Using the spin of an open shell in a 2-RDM bound: three lone pairs and one unpaired electron of nitrogen difluoride

Nitrogen difluoride (F₂N, SMILES F[N]F, with its heavy atoms numbered from the left). We keep 7 electrons in 6 localized ROHF/6-31G* orbitals of the doublet, and freeze the other 18. Filled in the mean field: 1 = sp(N), 2 = p(F1), 3 = p(F3). Half filled: 4 = p(N). Empty: 5 = outer sp(N), 6 = outer π(F1–N–F3). Outer orbitals lie beyond the valence shells.

H = Σ h_pq E_pq + ½ Σ (pq|rs)(E_pq E_rs − δ_qr E_ps), where E_pq = a_p†a_q + b_p†b_q, and a and b annihilate up and down electrons. Our bounds are for this finite model, defined by these rounded integrals, with h_pq = h_qp, (pq|rs) = (qp|rs) = (rs|pq) and all others zero. Repulsion integrals under 8 were replaced by their mean field. All energies are in millihartree.
h11 = −3584, h22 = −3169, h33 = −3169, h44 = −3264, h55 = −1835, h66 = −1822, h15 = 448, h23 = −55, h24 = −135, h26 = 195, h34 = −135, h36 = 195, h46 = 249
(11|11) = 792, (11|22) = 341, (11|33) = 341, (11|44) = 656, (11|55) = 623, (11|66) = 453, (22|22) = 856, (22|33) = 258, (22|44) = 404, (22|55) = 302, (22|66) = 404, (33|33) = 856, (33|44) = 404, (33|55) = 302, (33|66) = 404, (44|44) = 689, (44|55) = 528, (44|66) = 485, (55|55) = 544, (55|66) = 392, (66|66) = 414
(14|14) = 111, (15|15) = 120, (16|16) = 21, (24|24) = 51, (26|26) = 45, (34|34) = 51, (36|36) = 45, (45|45) = 36, (46|46) = 84, (56|56) = 41
(11|15) = −175, (11|23) = 15, (11|24) = 72, (11|26) = −29, (11|34) = 72, (11|36) = −29, (11|46) = −139, (22|15) = −34, (22|23) = −11, (22|24) = −119, (22|26) = −118, (22|34) = 32, (22|46) = 14, (33|15) = −34, (33|23) = −11, (33|24) = 32, (33|34) = −119, (33|36) = −118, (33|46) = 14, (44|15) = −156, (44|23) = 15, (44|24) = 68, (44|26) = −37, (44|34) = 68, (44|36) = −37, (44|46) = −137, (55|15) = −99, (55|23) = 11, (55|24) = 52, (55|26) = −19, (55|34) = 52, (55|36) = −19, (55|46) = −93, (66|15) = −76, (66|24) = 19, (66|26) = −27, (66|34) = 19, (66|36) = −27, (66|46) = −50
(12|14) = 22, (12|45) = −8, (12|56) = 12, (13|14) = 22, (13|45) = −8, (13|56) = 12, (14|16) = −29, (14|45) = −41, (14|56) = 59, (15|24) = −26, (15|26) = 15, (15|34) = −26, (15|36) = 15, (15|46) = 77, (16|45) = 26, (16|56) = −10, (23|46) = −8, (24|26) = 27, (24|34) = 9, (24|36) = −8, (24|46) = −35, (26|34) = −8, (34|36) = 27, (34|46) = −35, (45|56) = −16

How cheaply can we narrow the window on the energy E of the lowest doublet, and how much comes from its spin alone? The variational 2-RDM (two-electron reduced density matrix) lower bound, or bootstrap, is a semidefinite program. Its unknowns are the one- and two-body moments (expectation values), and it minimizes ⟨H⟩ under conditions that the true state meets. The moments that it finds, the minimizer, need not be those of any state. They can be taken real, and averaged over spin rotations and the changes of orbitals' signs that leave H unchanged. For an open shell, averaging over rotations makes the program smaller but the bound weaker. We start with the sum rules ⟨N⟩ = 7, ⟨E_pq N⟩ = 7⟨E_pq⟩ and ⟨S²⟩ = ¾, and with ⟨O†O⟩ ≥ 0 for every O that removes two electrons (the P condition), adds two (Q) or moves one (G). Our plan from the start is to take the state with Sz = S in place of the average over rotations. In the first step we compare that with some cheap conditions, and then we set a target for the gap. At each later step we try further conditions, going on to larger ones, up to a limit, if none gains much. We shortlist them by their results, and from that list keep the cheapest that meets the target, or else the cheapest that gains at least half as much as the best.

For orbital 1, say, α1 = a1†a1, β1 = b1†b1, α1′ = 1 − α1, n1 = E11, m1 = 2 − n1, q1 = n1 − 1, S1 is its spin, and s1 and d1 project on single and double occupation. A configuration lists the number of electrons in each orbital. The upper bound comes from a trial state, here the lowest doublet eigenvector, at −14146.344. Its main configurations, with their weights rounded down, are 222100 99.1%, 022120 0.18%, 122110 0.15%, 122011 0.12%, 221101 0.07%, 212101 0.07%. Numbers are computed in floating point unless they are called proved. Proved bounds are rounded outwards. Unproved energies and gains can be off by 1 in their last digit, as we round them so that they add up. Working uses the printed numbers, an expectation value given without working uses the unrounded moments, and a 0 may be a small number rounded.

Step 1. P, Q and G give −14150.372, which leaves a gap of 4.028. We show a few of the moments, rounded, in units of 10⁻⁴. We mostly pick ones that differ a lot from the trial state's, or that a test below depends on.
moment | meaning | trial state | minimizer
d6 | outer π(F1–N–F3) doubly occupied | 5 | 23
q4 | excess electrons in p(N) | 4 | 26
S1·S2 | spin correlation of sp(N) and p(F1) | 0 | 4
S1·S3 | spin correlation of sp(N) and p(F3) | 0 | 4
S4·S6 | spin correlation of p(N) and outer π(F1–N–F3) | −9 | −16
E51² | a pair from sp(N) to outer sp(N) | −859 | −958
E51E64 | electrons from sp(N) to outer sp(N) and from p(N) to outer π(F1–N–F3) | −467 | −595
Against the trial state, the minimizer changes the terms of H that move no electrons by +4.02. Among the others, it saves most on moving two electrons from sp(N) and p(N) to outer sp(N) and outer π(F1–N–F3) (−2.35), then a pair from sp(N) to outer sp(N) (−1.18), then a pair from p(F1) to outer π(F1–N–F3) (−1.15).

In this step we search separately for inequalities that involve the total spin, and reserve up to two numbered tests for them, even if other kinds of test promise more. To find the other numbered tests, we scan thousands of simple inequalities and equations at the minimizer, and pick a few that it breaks, favouring short ones with a large estimated gain.

(1) Let T = S2 + S3, the spin of p(F1) and p(F3), and R = S − T. They must couple to spin ½, so T·S = ½(S² + T² − R²) is 0 if T² = 0, and otherwise has these ranges: T² = ¾, −¼ to ¾; T² = 2, −½ to 1. So T² − T·S ≥ 0.
⟨T·R⟩ = ⟨S1·S2 + S2·S4 + S2·S5 + S2·S6 + S1·S3 + S3·S4 + S3·S5 + S3·S6⟩ = 4 + (−1) + 1 + 1 + 4 + (−1) + 1 + 1 = 10
With T·S = T² + T·R, ⟨T² − T·S⟩ = ⟨−T·R⟩ = −10, which is impossible. The trial state gives 3.9. Mixing in 10/13.9 ≈ 72% of the trial state would repair it, so alone it can close at most that much of the gap.

(2) While outer π(F1–N–F3) holds one electron, the other orbitals have spin 0 or 1, to make ½ in all. Then S6·S = ½(S² + S6² − (S − S6)²) is ¾ or −¼. So S6·S ≥ −¼ s6.
⟨S6·S⟩ = ⟨¾ s6 + S1·S6 + S2·S6 + S3·S6 + S4·S6 + S5·S6⟩ = ¾(4) + 6 + 1 + 1 + (−16) + (−6) = −11
⟨¼ s6 + S6·S⟩ = ¼(4) + (−11) = −10, which is impossible. The trial state gives 26.6.

(3) W = S4·S6 − S1·S6 vanishes unless outer π(F1–N–F3) has an unpaired electron. If only orbital 4 has one too, W ≥ −¾, and if only 1 has, W ≥ −¼. If both have, W is 0 in the quartet and ±½√3 in the doublets. So, rounding down, W ≥ −⅞ s6.
⟨⅞ s6 + S4·S6 − S1·S6⟩ = ⅞(4) + (−16) − 6 = −18.5, which is impossible. The trial state gives 18.9. So alone it can close at most 18.5/37.4 ≈ 49% of the gap.

Erdahl's T1 condition is ⟨O†O + OO†⟩ ≥ 0 for any sum O of products of three annihilators. The three-body terms cancel. T2 is like T1, but for products of a creator followed by two annihilators. Three sets in braces give the orbitals for each of O's three factors. Doublet or quartet limits O to that spin. We can ask that a few orbitals have a positive reduced density matrix, with only the electron numbers and spins that the other orbitals can complete. Its higher moments are new unknowns, shared with any other condition on those orbitals.
A condition's cost is its number of Lagrange multipliers: one for an equation or inequality, and r(r + 1)/2 for each spin block with r rows, which makes 2034 for P, Q and G. Its least eigenvalue is that of its matrix at the current minimizer, in the moments' units, with a row for each distinct product of operators. Its gain is the rise in the bound when we add it and solve again. A density matrix has a row for each allowed state. Higher moments are chosen to make the least eigenvalue as large as possible, even where kept conditions share them.
Instead of averaging over rotations, we can take the member |ψ⟩ of the multiplet with Sz = S. Its up and down moments are then separate unknowns, the sum rules say that N↑ − 4, N↓ − 3 and S₊ = Σ a_p†b_p annihilate it, and each block has one change in Sz instead of one spin.
To search for good orbitals for a type of condition, we estimate the gains of many choices, solve with up to three of the most promising, and list the best. Other candidates may just take the orbitals of a numbered test. In all we solve with 13 conditions, and list 10.
condition | cost | least eigenvalue | gain
(3) alone | 1 | – | 0.159
(1) alone | 1 | – | 0.100
(2) for every choice of orbitals | 6 | – | 0.049
(1) for every choice of orbitals | 15 | – | 0.100
(3) for every choice of orbitals | 120 | – | 0.159
density matrices of {1,4,5} and {4,5,6} | 208 | −1.1 | 0.823
doublet T1 on {1,4}{5,6}{1,2,4,5} | 253 | −9.0 | 0.901
T2 on {1,4,6}†{4,6}{1,4,5} | 681 | −15 | 0.691
density matrix of {1,4,5,6} | 846 | −0.63 | 3.075
P, Q and G for Sz = S | 5772 | – | 3.320
Taking Sz = S gains most in this table, but we put a low cap on the others' cost. Adding all of T1 instead would gain 2.665 at a cost of 2695. As planned, we take Sz = S from now on, and the gap falls to 0.708. We set a target of 0.05.

Step 2. The unit is now 10⁻⁵.
moment | meaning | trial state | minimizer
n5n6 | electrons in outer sp(N) times electrons in outer π(F1–N–F3) | 151 | 310
α1 − β1 | spin density of sp(N) | 185 | 143
α2 − β2 | spin density of p(F1) | 116 | 153
E51² | a pair from sp(N) to outer sp(N) | −8594 | −9063
E32n5 | an electron from p(F1) to p(F3), times electrons in outer sp(N) | −40 | 25

The negative eigenvalues of the whole T1 matrix, over spin orbitals, add up to −1218 in those units, with most weight on products of the orbitals 145 (12%), 146 (7%), 156 (6%) and 445 (5%). Those of T2 add up to −6775, led by 6†45 (3%), 1†15 (3%), 6†15 (3%) and 1†14 (3%).

(4) X = β2′ + β3′ + α5 − α1′ − β6 takes integer values, so X(X − 1) ≥ 0.
⟨½X(X − 1)⟩ = ⟨α1′ + β6 − α1′β2′ − α1′β3′ − α1′α5 + α1′β6 + β2′β3′ + β2′α5 − β2′β6 + β3′α5 − β3′β6 − α5β6⟩ = 315 + 131 − 48 − 48 − 292 + 22 + 1 + 45 − 72 + 45 − 72 − 58 = −31, which is impossible. The trial state gives 40. So alone it can close at most 31/71 ≈ 44% of the gap.

(5) This tests the amplitude for moving two electrons from sp(N) and outer π(F1–N–F3) to p(N) and outer sp(N) with the T2 operators u = b2†a4a5, v = b3†a4a5 and w = b2†a1a6, writing (u,v) for ⟨u†v + vu†⟩.
(u,u) = ⟨β2′α4α5 + β2α4′α5′⟩ = ⟨1 − β2′ − α4 − α5 + β2′α4 + β2′α5 + α4α5⟩ = 100000 − 212 − 99681 − 406 + 125 + 45 + 227 = 98
(v,v) = ⟨β3′α4α5 + β3α4′α5′⟩ = ⟨1 − β3′ − α4 − α5 + β3′α4 + β3′α5 + α4α5⟩ = 100000 − 212 − 99681 − 406 + 125 + 45 + 227 = 98
(w,w) = ⟨α1β2′α6 + α1′β2α6′⟩ = ⟨α1′ − α1′β2′ − α1′α6 + β2′α6⟩ = 315 − 48 − 110 + 135 = 292
(u,v) = ⟨b3†b2 − b3†b2α4 − b3†b2α5⟩ = −135 − (−71) − 19 = −83
(u,w) = ⟨a4†a5†a6a1⟩ = −157
(v,w) = 0
For O = 4u + 3v + 2w, (O,O) = 16(98) + 9(98) + 4(292) + 24(−83) + 16(−157) + 12(0) = −886, which is impossible. The trial state gives 1419. So alone it can close at most 886/2305 ≈ 38% of the gap.

(6) In a doublet, the spins of outer sp(N) and outer π(F1–N–F3) are correlated equally along every axis, since S5·S6 − 3 S5z S6z has spin 2, which can't couple ½ to ½.
⟨S5·S6 − 3 S5z S6z⟩ = ⟨−½ α5α6 + ½ β5α6 + ½ α5β6 − a5†b6†b5a6 − ½ β5β6⟩ = −½(138) + ½(86) + ½(58) − 29 − ½(28) = −40, which is impossible.

T2′ extends T2 by letting each of its two squares add its own single annihilators, on any of the same orbitals, to O. Braces limit O to some orbitals. Spin-resolved P, Q and G count only the part of O|ψ⟩ whose spin equals its Sz = M ≥ 0. With O′ = [S₊, O] and O″ = [S₊, O′], its squared norm is ⟨O†O⟩ − ⟨O′†O′⟩/(2M + 2) + ⟨O″†O″⟩/(2(2M + 2)(2M + 3)). The quadrupole sum rules say that all two-body operators of spin 2 have zero expectation in a doublet.
We solve with 16 conditions, and list 11.
condition | cost | least eigenvalue | gain
(5) alone | 1 | – | 0.021
(4) alone | 1 | – | 0.013
T2 on {4,6}†{1,5}{1,5} | 116 | −40 | 0.052
quadrupole sum rules | 120 | – | 0.141
T2′ on {1,5} | 216 | −20 | 0.014
density matrix of {1,5,6} | 218 | – | 0.090
T1 on {1,5}{4,5,6}{4,5,6} | 400 | −50 | 0.183
T1 on {1,4,5,6} | 620 | −65 | 0.307
spin-resolved Q | 786 | −40 | 0.112
spin-resolved P | 786 | −38 | 0.044
spin-resolved G | 3294 | −91 | 0.269
We keep T1 on {1,5}{4,5,6}{4,5,6}, and the gap falls to 0.525.

Step 3.
moment | meaning | trial state | minimizer
m2n5 | holes in p(F1) times electrons in outer sp(N) | 41 | 157
α2 − β2 | spin density of p(F1) | 116 | 134
α4 − β4 | spin density of p(N) | 99306 | 99280
E51² | a pair from sp(N) to outer sp(N) | −8594 | −8987
E32m1 | an electron from p(F1) to p(F3), times holes in sp(N) | −40 | 14

The negative eigenvalues of T1 add up to −800, led by 146 (8%), 256 (6%), 356 (6%) and 246 (5%). Those of T2 add up to −4911, led by 1†25 (3%), 1†35 (3%), 5†15 (3%) and 5†16 (3%).

(7) In a doublet, the spins of p(N) and outer π(F1–N–F3) are correlated equally along every axis, since 3 S4z S6z − S4·S6 has spin 2, which can't couple ½ to ½.
⟨3 S4z S6z − S4·S6⟩ = ⟨½ α4α6 − ½ β4α6 − ½ α4β6 + a4†b6†b4a6 + ½ β4β6⟩ = ½(99) − ½(203) − ½(87) + 74 + ½(14) = −14.5, which is impossible.

(8) This tests the amplitude for moving an electron from p(F1) to p(F3) with the T2 operators u = b2†a1a2, v = b2†a1a3, w = b3†a1a2 and x = b3†a1a3.
(u,u) = ⟨α1α2β2′ + α1′α2′β2⟩ = ⟨β2′ + α1′α2′ − α1′β2′ − α2′β2′⟩ = 194 + 9 − 49 − 40 = 114
(v,v) = ⟨α1β2′α3 + α1′β2α3′⟩ = ⟨β2′ − α1′β2′ + α1′α3′ − β2′α3′⟩ = 194 − 49 + 9 − 7 = 147
(w,w) = ⟨α1α2β3′ + α1′α2′β3⟩ = ⟨β3′ + α1′α2′ − α1′β3′ − α2′β3′⟩ = 194 + 9 − 49 − 7 = 147
(x,x) = ⟨α1α3β3′ + α1′α3′β3⟩ = ⟨β3′ + α1′α3′ − α1′β3′ − α3′β3′⟩ = 194 + 9 − 49 − 40 = 114
(u,v) = ⟨−a3†a2α1′ + a3†a2β2′⟩ = −(−1) + 4 = 5
(u,w) = ⟨−b3†b2 + b3†b2α1′ + b3†b2α2′⟩ = −(−123) + 13 + 6 = 142
(u,x) = ⟨−a2†b3†b2a3⟩ = −1
(v,w) = ⟨−a3†b3†b2a2⟩ = −38
(v,x) = ⟨−b3†b2 + b3†b2α1′ + b3†b2α3′⟩ = −(−123) + 13 + 6 = 142
(w,x) = ⟨−a3†a2α1′ + a3†a2β3′⟩ = −(−1) + 4 = 5
For O = u − v − w + x, (O,O) = 114 + 147 + 147 + 114 − 2(5) − 2(142) + 2(−1) + 2(−38) − 2(142) − 2(5) = −144, which is impossible. The trial state gives 0.

We solve with 14 conditions, and list 10.
condition | cost | least eigenvalue | gain
(8) with any coefficients | 10 | −35 | 0.023
quadrupole sum rules | 120 | – | 0.105
T2 on {2,3}†{1}{2,3} | 176 | −35 | 0.023
T2′ on {1,2} | 216 | 18 | 0.000
density matrix of {2,3,4} | 218 | – | 0.062
T2 on {1,4,6}†{5}{1,5,6} | 504 | −32 | 0.044
T1 on {1,4,5,6} | 620 | −33 | 0.124
spin-resolved P | 786 | −25 | 0.021
spin-resolved Q | 786 | −29 | 0.077
spin-resolved G | 3294 | −49 | 0.161
We keep the quadrupole sum rules, and the gap falls to 0.420.

Step 4. The unit is now 10⁻⁴.
moment | meaning | trial state | minimizer
n5n6 | electrons in outer sp(N) times electrons in outer π(F1–N–F3) | 15 | 27
α2 − β2 | spin density of p(F1) | 12 | 13
α4 − β4 | spin density of p(N) | 9931 | 9929
E32 | an electron from p(F1) to p(F3) | −12 | −13
E51² | a pair from sp(N) to outer sp(N) | −859 | −891
Against the trial state, the minimizer changes the terms of H that move no electrons by +0.59. Among the others, it saves most on moving a pair from sp(N) to outer sp(N) (−0.38), then an electron from p(F1) to outer π(F1–N–F3) (−0.31), then an electron from p(F3) to outer π(F1–N–F3) (−0.31).

The negative eigenvalues of T1 add up to −62, led by 146 (9%), 145 (7%), 256 (6%) and 356 (6%). Those of T2 add up to −397, led by 5†15 (3%), 1†25 (3%), 1†35 (3%) and 1†15 (3%).

(9) This tests the amplitude for moving an electron from p(F1) to p(F3) with the T2 operators u = b2†b1a2, v = b2†b1a3, w = b3†b1a2 and x = b3†b1a3.
(u,u) = ⟨β1α2β2′ + β1′α2′β2⟩ = ⟨β2′ + β1′α2′ − β1′β2′ − α2′β2′⟩ = 19 + 1 − 5 − 4 = 11
(v,v) = ⟨β1β2′α3 + β1′β2α3′⟩ = ⟨β2′ − β1′β2′ + β1′α3′ − β2′α3′⟩ = 19 − 5 + 1 − 1 = 14
(w,w) = ⟨β1α2β3′ + β1′α2′β3⟩ = ⟨β3′ + β1′α2′ − β1′β3′ − α2′β3′⟩ = 19 + 1 − 5 − 1 = 14
(x,x) = ⟨β1α3β3′ + β1′α3′β3⟩ = ⟨β3′ + β1′α3′ − β1′β3′ − α3′β3′⟩ = 19 + 1 − 5 − 4 = 11
(u,v) = ⟨−a3†a2β1′ + a3†a2β2′⟩ = −0 + 0 = 0
(u,w) = ⟨−b3†b2 + b3†b2β1′ + b3†b2α2′⟩ = −(−13) + 0 + 1 = 14
(u,x) = ⟨−a2†b3†b2a3⟩ = 0
(v,w) = ⟨−a3†b3†b2a2⟩ = −4
(v,x) = ⟨−b3†b2 + b3†b2β1′ + b3†b2α3′⟩ = −(−13) + 0 + 1 = 14
(w,x) = ⟨−a3†a2β1′ + a3†a2β3′⟩ = −0 + 0 = 0
For O = u − v − w + x, (O,O) = 11 + 14 + 14 + 11 − 2(0) − 2(14) + 2(0) + 2(−4) − 2(14) − 2(0) = −14, which is impossible. The trial state gives 0.

We solve with 14 conditions, and list 10.
condition | cost | least eigenvalue | gain
(9) with any coefficients | 10 | −3.1 | 0.025
(9) for every choice of orbitals | 60 | – | 0.025
T2 on {4,6}†{1,5}{1,5} | 116 | −0.22 | 0.000
T2′ on {1,2} | 216 | 1.7 | 0.000
density matrix of {1,2,3} | 218 | – | 0.026
T1 on {1,5}{1,5}{2,3,4,5,6} | 526 | −4.6 | 0.121
T1 on {1,4,5,6} | 620 | −3.0 | 0.116
spin-resolved Q | 786 | −1.1 | 0.039
spin-resolved P | 786 | −0.53 | 0.011
spin-resolved G | 3294 | −2.4 | 0.130
We keep T1 on {1,5}{1,5}{2,3,4,5,6}, and the gap falls to 0.299.

Step 5.
moment | meaning | trial state | minimizer
m2n5 | holes in p(F1) times electrons in outer sp(N) | 4 | 12
n5n6 | electrons in outer sp(N) times electrons in outer π(F1–N–F3) | 15 | 26
α4 − β4 | spin density of p(N) | 9931 | 9928
α6 − β6 | spin density of outer π(F1–N–F3) | 24 | 22
E51² | a pair from sp(N) to outer sp(N) | −859 | −878

The negative eigenvalues of T1 add up to −33, led by 146 (12%), 246 (9%), 346 (9%) and 145 (7%). Those of T2 add up to −258, led by 6†46 (3%), 6†15 (3%), 4†46 (3%) and 5†46 (3%).

We solve with 19 conditions, and list 12.
condition | cost | least eigenvalue | gain
T2′ on {1,2} | 216 | 1.7 | 0.000
density matrix of {2,3,4} | 218 | – | 0.052
T2 on {1,4,6}†{1}{4,5} | 384 | −0.17 | 0.001
T1 on {1,4}{1,5,6}{4,5,6} | 526 | −2.4 | 0.078
T1 on {1,4,5,6} | 620 | −2.4 | 0.083
spin-resolved Q | 786 | −0.65 | 0.045
spin-resolved P | 786 | −0.70 | 0.017
T2 on {1,4,6}†{1,5}{1,4,5} | 1212 | −0.85 | 0.024
T1 on {4}{1,2,3,5,6}{1,2,4,5,6} | 1670 | −2.8 | 0.105
T1 on {1,3,4,5,6} | 2660 | −2.6 | 0.100
T2 on {1,4,6}†{1,5}{1,4,5,6} | 2892 | −1.9 | 0.072
spin-resolved G | 3294 | −2.8 | 0.076
The last addition has raised the gain of spin-resolved P from 0.011 to 0.017. We keep T1 on {1,4}{1,5,6}{4,5,6}, and the gap falls to 0.221.

Step 6. The unit is now 10⁻⁵.
moment | meaning | trial state | minimizer
m2m3 | holes in p(F1) times holes in p(F3) | 4 | 24
m2n5 | holes in p(F1) times electrons in outer sp(N) | 41 | 109
α1 − β1 | spin density of sp(N) | 185 | 204
α4 − β4 | spin density of p(N) | 99306 | 99280
E51² | a pair from sp(N) to outer sp(N) | −8594 | −8709

The negative eigenvalues of T1 add up to −213, led by 146 (12%), 246 (7%), 346 (7%) and 256 (5%). Those of T2 add up to −1923, led by 5†15 (3%), 6†46 (3%), 5†16 (3%) and 1†25 (3%).

(10) This tests the amplitude for moving an electron from p(F1) to p(F3) with the T2 operators u = a2†b2b4, v = a2†b3b4, w = a3†b2b4 and x = a3†b3b4.
(u,u) = ⟨α2′β2β4 + α2β2′β4′⟩ = ⟨β2′ − α2′β2′ + α2′β4 − β2′β4⟩ = 21
(v,v) = ⟨α2′β3β4 + α2β3′β4′⟩ = ⟨β3′ − α2′β3′ + α2′β4 − β3′β4⟩ = 52
(w,w) = ⟨β2α3′β4 + β2′α3β4′⟩ = ⟨β2′ − β2′α3′ − β2′β4 + α3′β4⟩ = 52
(x,x) = ⟨α3′β3β4 + α3β3′β4′⟩ = ⟨β3′ − α3′β3′ + α3′β4 − β3′β4⟩ = 21
(u,v) = ⟨−b3†b2 + b3†b2α2′ + b3†b2β4⟩ = 25
(u,w) = ⟨a3†a2β2′ − a3†a2β4⟩ = −2
(u,x) = ⟨−a2†b3†b2a3⟩ = −2
(v,w) = ⟨−a3†b3†b2a2⟩ = −34
(v,x) = ⟨a3†a2β3′ − a3†a2β4⟩ = −2
(w,x) = ⟨−b3†b2 + b3†b2α3′ + b3†b2β4⟩ = 25
For O = u − v − w + x, (O,O) = 21 + 52 + 52 + 21 − 2(25) − 2(−2) + 2(−2) + 2(−34) − 2(−2) − 2(25) = −18, which is impossible. The trial state gives 0.

We solve with 12 conditions, and list 10.
condition | cost | least eigenvalue | gain
(10) with any coefficients | 10 | −4.1 | 0.003
density matrix of {2,3,4} | 218 | – | 0.049
T2 on {2,3}†{2,3}{2,3,4} | 548 | −8.6 | 0.021
spin-resolved P | 786 | −3.4 | 0.009
spin-resolved Q | 786 | −5.9 | 0.028
T1 on {4}{1,2,3,5,6}{1,2,4,5,6} | 1670 | −14 | 0.034
T1 on {4,5}{1,4,6}{1,2,3,5,6} | 3180 | −18 | 0.062
spin-resolved G | 3294 | −20 | 0.051
all of T1 | 8610 | −21 | 0.162
T2 on {1,2,3,4,5,6}†{1,5}{3,4,5} | 10242 | −12 | 0.027
We keep all of T1, and the gap falls to 0.059.

We stop here, at our limit of six steps.

The bound falls short of the target. All three spin-resolved conditions and the quadrupole sum rules, in place of our additions, would leave 0.308. Leaving out each addition in turn would lose 0.000, 0.041, 0.000, 0.000 and 0.162. For comparison, P, Q and G for Sz = S would leave 0.100 with all of T1 at a cost of 8610, or 0.000 with all of T2′ at a cost of 109632.

For the conditions that we kept, the Lagrange multipliers write H as a constant plus terms with nonnegative expectation values (a sum-of-squares certificate, too long to print). Rounding them and the trial state, checking in exact arithmetic and rounding the result outwards proves −14146.403 ≤ E ≤ −14146.344.
Evaluating the certificate in the trial state shows where the remaining gap is, rounded so as to add up: 0.006 in Q, 0.034 in G and 0.019 in all of T1. The other conditions have under 0.001 each.